Ground-state bootstrap of a soft mode with two components

On the whole of ℝ², with ħ = 1, H = ½(p_x² + p_y²) + V and
  V = 2(x² + y²) + 0.1(x² + y²)² − 0.25x²y² − 2x + 0.5x².
Bound the ground energy E₀ on both sides.

Bounds, including derived ones, are rounded outwards (lower ones down, upper ones up). Widths, growth factors and percentages come from the printed numbers, and keep two significant digits.

Expanded, V = 0.1x⁴ − 0.05x²y² + 0.1y⁴ + 2.5x² + 2y² − 2x. The ground state is invariant under y → −y. The partial derivatives of V are
  V_x = 0.4x³ − 0.1xy² + 5x − 2
  V_y = −0.1x²y + 0.4y³ + 4y
Stationarity, ⟨[H, O]⟩ = 0, gives
  O = xp_x: ⟨p_x²⟩ = 0.4⟨x⁴⟩ − 0.1⟨x²y²⟩ + 5⟨x²⟩ − 2⟨x⟩
  O = yp_y: ⟨p_y²⟩ = −0.1⟨x²y²⟩ + 0.4⟨y⁴⟩ + 4⟨y²⟩
  O = p_x: 0.4⟨x³⟩ − 0.1⟨xy²⟩ + 5⟨x⟩ − 2 = 0
So E₀ = ⟨ε⟩, with ε = 0.3x⁴ − 0.15x²y² + 0.3y⁴ + 5x² + 4y² − 3x.

Every state has ⟨O†O⟩ ≥ 0, and the ground state also has ⟨O†[H, O]⟩ ≥ 0, as O cannot lower its energy. For O = ∂_x + W, with a polynomial W, these are ⟨P⟩ ≥ 0 and ⟨N⟩ ≥ 0, where
  P = xV_x + W² − W_x, N = ½V_xx − 2WV_x + 0.5|∇W|², and likewise in the other variables.

From below:
  O = ∂_x − 0.87 + 2.2x + 0.07x² − 0.02y²: P₁ = 0.4049x⁴ − 0.1028x²y² + 0.0004y⁴ + 0.308x³ − 0.088xy² + 9.7182x² + 0.0348y² − 5.968x − 1.4431
  O = ∂_y + 2y: P₂ = −0.1x²y² + 0.4y⁴ + 8y² − 2
  ε − 0.507P₁ − 0.504P₂ − 0.006V_x = 0.0947157x⁴ − 0.0474804x²y² + 0.0981972y⁴ − 0.158556x³ + 0.045216xy² + 0.0728726x² − 0.0496436y² − 0.004224x + 1.7516517
This equals 1.744 + vᵀGv, where the positive pivots of G's Gaussian elimination show that it is a sum of squares:
  v = (y², x², x, 1), G = [0.0981972, −0.0237402, 0.022608, −0.0248218; −0.0237402, 0.0947157, −0.079278, 0.002; 0.022608, −0.079278, 0.0688726, −0.002112; −0.0248218, 0.002, −0.002112, 0.0076517], pivots ≈ 0.098, 0.089, 0.0024, 0.0012
Hence E₀ ≥ 1.744.

From above:
  O = ∂_x + 2.3x: N₃ = −1.84x⁴ + 0.46x²y² − 22.4x² − 0.05y² + 9.2x + 5.145
  O = ∂_y + 2.1y: N₄ = 0.42x²y² − 1.68y⁴ − 0.05x² − 16.2y² + 4.205
  −ε − 0.222N₃ − 0.244N₄ − 0.19V_x = 0.10848x⁴ − 0.0546x²y² + 0.10992y⁴ − 0.076x³ + 0.019xy² − 0.015x² − 0.0361y² + 0.0076x − 1.78821
This equals −1.797 + vᵀGv:
  v = (y², x², x, 1), G = [0.10992, −0.0273, 0.0095, −0.01805; −0.0273, 0.10848, −0.038, −0.016; 0.0095, −0.038, 0.017, 0.0038; −0.01805, −0.016, 0.0038, 0.00879], pivots ≈ 0.11, 0.10, 0.0037, 8.0×10⁻⁴
Hence E₀ ≤ 1.797.

Give weight 1 to x and y and weight 2 to each momentum. Both conditions, for all O up to a total weight, and stationarity, for products of two such O, form a semidefinite program in the moments. Its least and greatest ⟨H⟩ bound E₀, and its duals are checked exactly. The width between the bounds is relative to the zero-point energy, E₀ − min V ≈ 2.17.

constraints | free moments | lower | upper | width | seconds
⟨V⟩ with position moments only | 8 | −0.3976 | none | — | 0.02
weight 2, without ⟨O†[H, O]⟩ ≥ 0 | 7 | 1.746 | none | — | 0.02
weight 2 (8 operators) | 10 | 1.746 | 1.792 | 0.021 | 0.03
weight 3 (16 operators) | 20 | 1.7678622 | 1.76807 | 9.6×10⁻⁵ | 0.06
weight 4 (30 operators) | 30 | 1.76786972 | 1.76786981 | 4.1×10⁻⁸ | 0.1

Trial states give E₀ ≤ 1.7678781 (Hartree product) and E₀ ≤ 1.76786973 (44 oscillator states a variable). The bootstrap's upper bound passes the first at weight 4.

With constraints left out at weight 3, each bound's distance from the opposite end of the best interval, [1.76786972, 1.76786973], grows by the factor in brackets:

restriction | lower | upper
momenta appear in no product | 1.76774 (×17) | 1.791 (×120)
⟨O†O⟩ only without momenta | 0.95 (×1.1×10⁵) | 1.790 (×110)
⟨O†[H, O]⟩ ≥ 0 only to weight 2, stationarity kept | 1.746 (×2900) | 1.792 (×120)
⟨O†O⟩ only to weight 2 | 1.746 (×2900) | 1.791 (×120)
no O of weight 3 acts on x | 1.7586 (×1200) | 1.779 (×56)

The same constraints bound other means. The further columns are uncertified.

mean of | certified at weight 3 | a loose optimum at weight 2, without ⟨O†[H, O]⟩ ≥ 0 | Hartree product state
x | [0.37817, 0.37819] | 0.38 | 0.38
x² | [0.35821, 0.35827] | 0.36 | 0.36
y² | [0.24239, 0.24251] | 0.25 | 0.24
x²y² | [0.08716, 0.08768] | 0.090 | 0.087
x⁴ | [0.3392, 0.3404] | 0.26 | 0.34
p_x² | [1.16195, 1.16212] | 1.14 | 1.16

The variance of x is at least 0.215, so the dipole sum rule makes its polarizability at least 4 × 0.215² ≥ 0.184. A Gaussian with variances 0.22 and 0.24, centred at (0.38, 0), gives E₀ ≤ 1.768589, above the best upper bound by 0.033% of the zero-point energy. The harmonic approximation min V + ½Σω, with min V ≈ −0.3975 and ω ≈ 1.996, 2.278, gives 1.7395, which is provably too low.